Exactly solvable pieces for the mixed-spin (2, 1/2) Heisenberg model on the two-sublattice square-octagon lattice, J = (3/4, 1)

Spins 2 (A sites) and 1/2 (B sites) sit on the infinite square-octagon lattice (4.8²). Its 2D cell has eight sites (A1 to A4, B1 to B4), and B3(0,−1) is B3 shifted by (0,−1) cells. Each cell's twelve bonds form two symmetry classes:
class 1, J₁ = 3/4: A1–B3, A1–B4, A2–B1, A2–B2, A3–B1, A3–B2, A4–B3, A4–B4 (making squares)
class 2, J₂ = 1: A1–B1, A2–B3(0,−1), A3–B4(−1,0), A4–B2(1,1) (making dimers)
H = Σ J Sᵢ·Sⱼ counts each bond once, with ħ = 1. Bound the ground-state energy per site, e.

Decimal bounds are rounded outwards (lower ones down, upper ones up). Gaps and percentages come from the printed numbers.

Let cₖ be the mean of ⟨S·S⟩ over class k. The classes have 1 and 1/2 bonds per site, so e = (3/4)c₁ + (1/2)c₂. An operator inequality on a small piece, averaged over its symmetry copies, constrains c₁ and c₂ in any state. Minimizing e under such constraints gives a lower bound. A piece's sites are numbered as listed, and a sum of spins shares its letter with its quantum number.

Single bonds allow −3/2 ≤ c₁, c₂ ≤ 1 for spins 1/2 and 2, so e ≥ −15/8, with the optimum c = (−3/2, −3/2).

Stars.
(a) On the two-arm star {B1, A1, A2}, K = S₂+S₃ and T = S₁+K give S₁·K = (1/2)T(T+1) − (1/2)K(K+1) − 3/8, with minimum −5/2 at (K, T) = (4, 7/2) (next −2 at (3, 5/2), then −3/2 at (2, 3/2)). Its bonds 1–3 (class 1) and 1–2 (class 2) give c₁ + c₂ ≥ −5/2, which the last optimum's −3 violates.
(b) On the three-arm star {B1, A1, A2, A3}, K = S₂+S₃+S₄ and T = S₁+K give S₁·K = (1/2)T(T+1) − (1/2)K(K+1) − 3/8, with minimum −7/2 at (K, T) = (6, 11/2) (next −3 at (5, 9/2), then −5/2 at (4, 7/2)). Its bonds 1–3, 1–4 (class 1) and 1–2 (class 2) give 2c₁ + c₂ ≥ −7/2, which the last optimum's −9/2 violates.
By (a) and (b), e = (1/4)(c₁ + c₂) + (1/4)(2c₁ + c₂) ≥ −5/8 − 7/8 = −3/2, now at c = (−1, −3/2).

Complete multipartite pieces.
(c) On the square {B3, B4, A1, A4} (opposite corners first), K = S₁+S₂, L = S₃+S₄ and T = K+L give K·L = (1/2)T(T+1) − (1/2)L(L+1) − (1/2)K(K+1), with minimum −5 at (K, L, T) = (1, 4, 3) (next −4 at (1, 3, 2)). Its four bonds of class 1 give 4c₁ ≥ −5, which the last optimum's −4 satisfies.
They gain nothing, as c = (−1, −3/2) still satisfies the one inequality kept for these pieces.

Trial states give upper bounds.
Put B1, B2, B3 and B4 down and A1, A2, A3 and A4 up in every cell. Then 8 of 8 and 4 of 4 bonds are antiparallel, so c = (−1, −1) and e ≤ −5/4 = −1.25.
On each antiparallel bond, with i up and j down, now apply exp(−2iθ SˣᵢSʸⱼ), and write s = sin θ, u = cos θ. These gates commute, and a partner of spin S shortens a site's mean spin by u^(2S). Summing 2S over a site's partners gives m = 3 (A1, A2, A3, A4) and 12 (B1, B2, B3, B4). With g = uᵐ⁻¹, a gated bond's ⟨S·S⟩ is multiplied by gᵢgⱼ + s(gᵢ + gⱼ):
  c₁ = −u¹³ − su² − su¹¹
  c₂ = −u¹³ − su² − su¹¹
At s = 0.14, c ≈ (−1.1421, −1.1421) and e ≤ −1.4276.

Each row keeps the pieces above it, except in the last column. Gaps run from the exact fractions above to the −1.4276 of the gated state, relative to its magnitude.
pieces added | inequalities kept for these pieces (the strongest for each left side) | e ≥ | gap | e ≥ from these and single bonds
single bonds | 4 | −1.8750 | 31% | −1.8750
stars | 3 | −1.5000 | 5.1% | −1.5000
complete multipartite pieces | 1 | −1.5000 | 5.1% | −1.6875
The last column also rests on:
  for complete multipartite pieces, e = (1/2)c₂ + (3/16)(4c₁) ≥ −3/4 − 15/16 = −27/16
Of the inequalities kept in all rows together, one isn't printed above, as no bound in the table needs it.

So −1.5000 ≤ e ≤ −1.4276. The gated state leaves slack 0.2158 in (a) and 0.0737 in (b). Multiplied by 1/4 and 1/4, that is 75% and 25% of the gap of 0.0724. With e ≤ −1.4276, the inequalities above force −1.250 ≤ c₁ ≤ −0.903; c₂ ≤ −0.980.

Varying J₁ alone needs no new inequality. The bound is then a broken line:
J₁ | optimal c | e ≥
0 to 1 | (−1, −3/2) | −3/4 − J₁
1 to 2 | (−5/4, −1) | −1/2 − (5/4)J₁